Ground-state bootstrap of coupled anharmonic modes

On the whole of ℝ², with ħ = 1, H = ½(p_x² + p_y²) + V and
  V = x² + x⁴ + 0.5y² + 0.1y⁴ − 0.1x²y − xy − xy².
Bound the ground energy E₀ on both sides.

Bounds, including derived ones, are rounded outwards (lower ones down, upper ones up). Widths, growth factors and percentages come from the printed numbers, and keep two significant digits.

The partial derivatives of V are
  V_x = 4x³ − 0.2xy − y² + 2x − y
  V_y = 0.4y³ − 0.1x² − 2xy − x + y
Stationarity, ⟨[H, O]⟩ = 0, gives
  O = xp_x: ⟨p_x²⟩ = 4⟨x⁴⟩ − 0.2⟨x²y⟩ − ⟨xy²⟩ + 2⟨x²⟩ − ⟨xy⟩
  O = yp_y: ⟨p_y²⟩ = 0.4⟨y⁴⟩ − 0.1⟨x²y⟩ − 2⟨xy²⟩ − ⟨xy⟩ + ⟨y²⟩
  O = p_x: 4⟨x³⟩ − 0.2⟨xy⟩ − ⟨y²⟩ + 2⟨x⟩ − ⟨y⟩ = 0
  O = p_y: 0.4⟨y³⟩ − 0.1⟨x²⟩ − 2⟨xy⟩ − ⟨x⟩ + ⟨y⟩ = 0
So E₀ = ⟨ε⟩, with ε = 3x⁴ + 0.3y⁴ − 0.25x²y − 2.5xy² + 2x² − 2xy + y².

Every state has ⟨O†O⟩ ≥ 0, and the ground state also has ⟨O†[H, O]⟩ ≥ 0, as O cannot lower its energy. For O = ∂_x + W, with a polynomial W, these are ⟨P⟩ ≥ 0 and ⟨N⟩ ≥ 0, where
  P = xV_x + W² − W_x, N = ½V_xx − 2WV_x + 0.5|∇W|², and likewise in the other variables.

From below:
  O = ∂_x − 0.05 + 1.5x − 0.32y + 0.67x² + 0.06xy − 0.38y²: P₁ = 4.4489x⁴ + 0.0804x³y − 0.5056x²y² − 0.0456xy³ + 0.1444y⁴ + 2.01x³ − 0.4488x²y − 2.1784xy² + 0.2432y³ + 4.183x² − 1.966xy + 0.1404y² − 1.49x − 0.028y − 1.4975
  O = ∂_y − 0.22 − 0.74x + 0.97y + 0.16x² − 0.27xy − 0.07y²: P₂ = 0.0256x⁴ − 0.0864x³y + 0.0505x²y² + 0.0378xy³ + 0.4049y⁴ − 0.2368x³ + 0.61x²y − 2.4202xy² − 0.1358y³ + 0.4772x² − 2.3168xy + 1.9717y² + 0.5956x − 0.2868y − 0.9216
  ε − 0.5P₁ − 0.5P₂ = 0.76275x⁴ + 0.003x³y + 0.22755x²y² + 0.0039xy³ + 0.02535y⁴ − 0.8866x³ − 0.3306x²y − 0.2007xy² − 0.0537y³ − 0.3301x² + 0.1414xy − 0.05605y² + 0.4472x + 0.1574y + 1.20955
This equals 1.02 + vᵀGv, where the positive pivots of G's Gaussian elimination show that it is a sum of squares:
  v = (y², xy, x², y, x, 1), G = [0.02535, 0.00195, 0.088, −0.02685, −0.072, −0.056; 0.00195, 0.05155, 0.0015, −0.02835, −0.029, −0.02; 0.088, 0.0015, 0.76275, −0.1363, −0.4433, −0.34; −0.02685, −0.02835, −0.1363, 0.05595, 0.0907, 0.0787; −0.072, −0.029, −0.4433, 0.0907, 0.3499, 0.2236; −0.056, −0.02, −0.34, 0.0787, 0.2236, 0.18955], pivots ≈ 0.025, 0.051, 0.46, 0.0095, 0.020, 0.0052
Hence E₀ ≥ 1.02.

From above:
  O = ∂_x + 3.8x − 0.3y: N₃ = −30.4x⁴ + 2.4x³y + 1.52x²y + 7.48xy² − 0.6y³ − 9.2x² + 8.8xy − 0.6y² − 0.1y + 8.265
  O = ∂_y − 0.3x + 1.9y: N₄ = 0.24xy³ − 1.52y⁴ − 0.06x³ − 0.82x²y + 7.6xy² − 0.6x² + 4.4xy − 3.2y² − x + 2.35
  −ε − 0.12N₃ − 0.23N₄ − 0.04V_x − 0.18V_y = 0.648x⁴ − 0.288x³y − 0.0552xy³ + 0.0496y⁴ − 0.1462x³ + 0.2562x²y − 0.1456xy² − 0.74x² + 0.3xy − 0.152y² + 0.33x − 0.128y − 1.5323
This equals −2.05 + vᵀGv:
  v = (y², xy, x², y, x, 1), G = [0.0496, −0.0276, −0.031, 0, −0.05, −0.084; −0.0276, 0.062, −0.144, −0.0228, 0.049, 0.16; −0.031, −0.144, 0.648, 0.0791, −0.0731, −0.41; 0, −0.0228, 0.0791, 0.016, −0.01, −0.064; −0.05, 0.049, −0.0731, −0.01, 0.08, 0.165; −0.084, 0.16, −0.41, −0.064, 0.165, 0.5177], pivots ≈ 0.050, 0.047, 0.071, 0.0049, 0.0063, 0.015
Hence E₀ ≤ 2.05.

Give weight 1 to x and y and weight 2 to each momentum. Both conditions, for all O up to a total weight, and stationarity, for products of two such O, form a semidefinite program in the moments. Its least and greatest ⟨H⟩ bound E₀, and its duals are checked exactly. The width between the bounds is relative to the zero-point energy, E₀ − min V ≈ 1.95.

constraints | free moments | lower | upper | width | seconds
⟨V⟩ with position moments only | 14 | −0.6065 | none | — | 0.01
weight 2, without ⟨O†[H, O]⟩ ≥ 0 | 11 | 1.07 | none | — | 0.02
weight 2 (8 operators) | 17 | 1.07 | 1.89 | 0.42 | 0.04
weight 3 (16 operators) | 35 | 1.3366 | 1.398 | 0.031 | 0.1
weight 4 (30 operators) | 52 | 1.344174 | 1.3456 | 7.3×10⁻⁴ | 0.5
weight 5 (50 operators) | 85 | 1.34422618 | 1.3442281 | 9.8×10⁻⁷ | 3
weight 6 (80 operators) | 115 | 1.34422636 | 1.34422637 | 5.1×10⁻⁹ | 11

Trial states give E₀ ≤ 1.46 (Hartree product) and E₀ ≤ 1.34422637 (44 oscillator states a variable). The bootstrap's upper bound passes the first at weight 3.

With constraints left out at weight 4, each bound's distance from the opposite end of the best interval, [1.34422636, 1.34422637], grows by the factor in brackets:

restriction | lower | upper
momenta appear in no product | 1.327 (×330) | 1.77 (×310)
no product of two momenta | 1.34388 (×6.6) | 1.3465 (×1.7)
⟨O†O⟩ only without momenta | 1.17 (×3300) | 1.422 (×57)
⟨O†O⟩ only to weight 3 | 1.3420 (×43) | 1.370 (×19)
no O of weight 4 acts on x | 1.3417 (×48) | 1.370 (×19)

The same constraints bound other means. The further columns are uncertified.

mean of | certified at weight 4 | a loose optimum at weight 2, without ⟨O†[H, O]⟩ ≥ 0 | Hartree product state
x | [0.2461, 0.2488] | 0.31 | 0.13
y | [0.4374, 0.4430] | 0.68 | 0.12
x² | [0.3385, 0.3412] | 0.57 | 0.25
y² | [0.843, 0.855] | 1.63 | 0.46
xy | [0.2814, 0.2871] | 0.71 | 0.015
x⁴ | [0.3087, 0.3123] | 0.49 | 0.17
p_x² | [1.1368, 1.1390] | 1.01 | 1.09

The covariance of x and y is in [0.1711, 0.1795], so they are correlated. The variance of x is at least 0.276, so the dipole sum rule makes its polarizability at least 4 × 0.276² ≥ 0.304. A Gaussian with variances 0.23 and 0.44, centred at (0.12, 0.11), gives E₀ ≤ 1.468, above the best upper bound by 6.3% of the zero-point energy.